Lattice gas on the breathing pyrochlore lattice, with V₁, V₂, V₃ and V₄

The infinite breathing pyrochlore lattice has sites (0,0,0), (2,2,0), (2,0,2), (0,2,2), repeated with periods (5,5,0), (5,0,5) and (0,5,5), with metric R² = x² + y² + z². Each site has an occupation n = 0 or 1, and H = Σ V nᵢnⱼ, counting each pair once, with couplings labelled by symmetry class.

class | R² | example | pairs per site
1 | 8 | (0,0,0) to (2,2,0) | 3/2
2 | 18 | (−3,−3,0) to (0,0,0) | 3/2
3 | 38 | (0,0,0) to (5,−3,2) | 6
4 | 50 | (0,0,0) to (−5,5,0) | 3

Bound the least energy per site E₀ at each density θ from 0 to 1/2, for (V₁, V₂, V₃, V₄) = (8, −3, 1, 1), (−5, 3, −1, 1), (4, 3, −2, 1) and (6, −1, 1, −1).

With spatial averages θ = ⟨n⟩ and P = ⟨nᵢnⱼ⟩, the energy per site is E = (3/2)V₁P₁ + (3/2)V₂P₂ + 6V₃P₃ + 3V₄P₄. An inequality that holds in every state of a small cluster can be averaged over all the cluster's symmetry images. That makes it a linear constraint on these moments in any configuration, periodic or not. Below, a, b, c, … are the values on a cluster's sites, in order, and brackets give the classes of their pairs. Coexisting domains of two structures attain the chord between their points (θ, E). Kanamori's method proves a chord to be E₀ by writing E minus the chord as a sum of nonnegative terms.

For (8, −3, 1, 1), E = 12P₁ − (9/2)P₂ + 6P₃ + 3P₄. A search of periodic cells suggests these structures, with moments (θ, P₁, P₂, P₃, P₄):
I: the empty lattice; (0, 0, 0, 0, 0); E = 0
II: particles only at (0,−3,−3), (−3,0,−3), (−3,−3,0), (0,0,0), with periods (10,0,0), (0,10,0), (0,0,10) (16-site cell, space group P-43m); (1/4, 0, 1/4, 0, 0); E = −9/8
III: particles only where y ≡ 0, 7 mod 10 (8-site cell, space group P-4m2); (1/2, 1/6, 1/2, 1/6, 1/6); E = 5/4

On the pair a (−3,−3,0), b (0,0,0) [in class 2], L₁ = ⟨a(1−b)⟩ = θ − P₂ ≥ 0.
Chord I–II is exact, as E + (9/2)θ = (9/2)L₁ + 12P₁ + 6P₃ + 3P₄ ≥ 0.
On the triangle a (−3,0,−3), b (0,0,0), c (−5,5,0) [ab in class 2; ac in 3; bc in 4], the integer N = a−b+c has ⟨N⟩ = θ and ⟨N²⟩ = 3θ − 2P₂ + 2P₃ − 2P₄, so N(N−1) ≥ 0 gives L₂ = θ − P₂ + P₃ − P₄ ≥ 0.
On the tetrahedron a (0,0,0), b (−5,5,0), c (0,2,2), d (−5,0,5) [ac in 1; bc, cd in 3; ab, ad, bd in 4], N = a+b+c+d has ⟨N⟩ = 4θ and ⟨N²⟩ = 4θ + 2P₁ + 4P₃ + 6P₄, so (N−1)(N−2) ≥ 0 gives L₃ = 1 − 4θ + P₁ + 2P₃ + 3P₄ ≥ 0.
On the regular tetrahedron a (0,0,0), b (2,2,0), c (2,0,2), d (0,2,2) [all pairs in class 1], N = a+b+c+d has ⟨N⟩ = 4θ and ⟨N²⟩ = 4θ + 12P₁, so (N−1)(N−2) ≥ 0 gives L₄ = 1 − 4θ + 6P₁ ≥ 0.
Chord II–III is exact, as E − ((19/2)θ − 7/2) = (21/10)L₁ + (12/5)L₂ + (9/5)L₃ + (17/10)L₄ ≥ 0.

So at chemical potential μ the ground state has θ = 1/4 for −9/2 < μ < 19/2. A linear program at fixed θ also bounds E₀, starting from the range that the one-site moment leaves each term alone (Fréchet's inequalities). The table gives its bound at the θ of II and III as larger clusters are admitted, and the worst gap there, relative to the 23/8 by which III beats a random arrangement with the same θ, which has E = 33/8.

θ | 1/4 | 1/2 | gap
each term alone (Fréchet) | −9/8 | −9/4 | 122%
plus L on ≤ 3 sites | −9/8 | −9/4 | 122%
plus L on ≤ 4 sites | −9/8 | 5/4 | 0

For (−5, 3, −1, 1), E = −(15/2)P₁ + (9/2)P₂ − 6P₃ + 3P₄. The candidates are:
I: θ = 0, E = 0
IV: particles only at (0,0,0), (2,2,0), (2,0,2), (0,2,2), with periods (10,0,0), (0,10,0), (0,0,10) (16-site cell, space group P-43m); (1/4, 1/4, 0, 0, 0); E = −15/8
V: particles only where y ≡ 0 mod 2 (8-site cell, space group P-4m2); (1/2, 1/2, 1/6, 1/6, 1/6); E = −7/2

On (5,−5,0), (0,0,0), (2,0,2) [bc in 1; ac in 3; ab in 4], (a+b−c)(a+b−c−1) ≥ 0 gives L₅ = θ − P₁ − P₃ + P₄ ≥ 0.
On (−3,−3,0), (0,0,0), (2,0,2) [bc in 1; ab in 2; ac in 3], (a+b−c)(a+b−c−1) ≥ 0 gives L₆ = θ − P₁ + P₂ − P₃ ≥ 0.
Chord I–IV is exact, as E + (15/2)θ = 3L₅ + (9/2)L₆ + (3/2)P₃ ≥ 0.
On (0,0,0), (2,2,0) [in class 1], L₇ = ⟨b(1−a)⟩ = θ − P₁ ≥ 0.
On the regular tetrahedron a (0,−3,−3), b (−3,0,−3), c (−3,−3,0), d (0,0,0) [all pairs in class 2], N = a+b+c+d has ⟨N⟩ = 4θ and ⟨N²⟩ = 4θ + 12P₂, so (N−1)(N−2) ≥ 0 gives L₈ = 1 − 4θ + 6P₂ ≥ 0.
Chord IV–V is exact, as E − (−(13/2)θ − 1/4) = 3L₅ + 3L₆ + (3/2)L₇ + (1/4)L₈ ≥ 0.
So θ = 1/4 for −15/2 < μ < −13/2. At θ = 1/2 the linear program's bound, with Fréchet's inequalities always kept, drops from −7/2 to −9/2 without L₅, −9/2 without L₆ and −18/5 without L₈. No other single L matters there.

For (4, 3, −2, 1), E = 6P₁ + (9/2)P₂ − 12P₃ + 3P₄. The candidates are:
I: θ = 0, E = 0
VI: particles only at (5,2,−3), (0,0,0), (−3,5,2), (2,−3,5), with periods (10,0,0), (0,10,0), (0,0,10) (16-site cell, space group P2₁3); (1/4, 0, 0, 1/8, 0); E = −3/2
VII: particles only where 2x + y ≡ 0, 1, 2, 9 mod 10 (8-site cell, space group C222₁); (1/2, 1/6, 1/6, 1/3, 1/6); E = −7/4

On (0,0,0), (2,2,0), (5,−3,2) [ab in 1; ac, bc in 3], (a+b−c)(a+b−c−1) ≥ 0 gives L₉ = θ + P₁ − 2P₃ ≥ 0.
Chord I–VI is exact, as E + 6θ = 6L₉ + (9/2)P₂ + 3P₄ ≥ 0.
On (5,2,−3), (0,0,0), (5,−3,2) [ab, bc in 3; ac in 4], (a−b+c)(a−b+c−1) ≥ 0 gives L₁₀ = θ − 2P₃ + P₄ ≥ 0.
Chord VI–VII is exact, as E − (−θ − 5/4) = (1/2)L₄ + (3/4)L₈ + 3L₉ + 3L₁₀ ≥ 0.
So θ = 1/4 for −6 < μ < −1. At θ = 1/2 the linear program's bound drops from −7/4 to −39/20 without L₄, −5/2 without L₈, −11/4 without L₉ and −111/52 without L₁₀. No other single L matters there.

For (6, −1, 1, −1), E = 9P₁ − (3/2)P₂ + 6P₃ − 3P₄. The candidates are:
I: θ = 0, E = 0
VIII: particles only where x + y ≡ 0 mod 5 (4-site cell, space group R3m); (1/4, 0, 0, 0, 1/4); E = −3/4
IX: particles only where z ≡ 2 mod 5 (4-site cell, space group Imm2); (1/2, 1/6, 1/6, 1/6, 1/2); E = 3/4

Chord I–VIII is exact, as E + 3θ = 3L₂ + 9P₁ + (3/2)P₂ + 3P₃ ≥ 0.
On the tetrahedron a (−3,−3,0), b (0,0,0), c (2,0,2), d (0,2,2) [bc, bd, cd in 1; ab in 2; ac, ad in 3], N = a+b+c+d has ⟨N⟩ = 4θ and ⟨N²⟩ = 4θ + 6P₁ + 2P₂ + 4P₃, so (N−1)(N−2) ≥ 0 gives L₁₁ = 1 − 4θ + 3P₁ + P₂ + 2P₃ ≥ 0.
Chord VIII–IX is exact, as E − (6θ − 9/4) = 3L₂ + (3/4)L₄ + (3/2)L₁₁ ≥ 0.
So θ = 1/4 for −3 < μ < 6. At θ = 1/2 the linear program's bound drops from 3/4 to −3/4 without L₂, 0 without L₄ and 1/4 without L₁₁. No other single L matters there.

The searches whose results were kept took 0.02 s, with candidate clusters and inequalities already listed.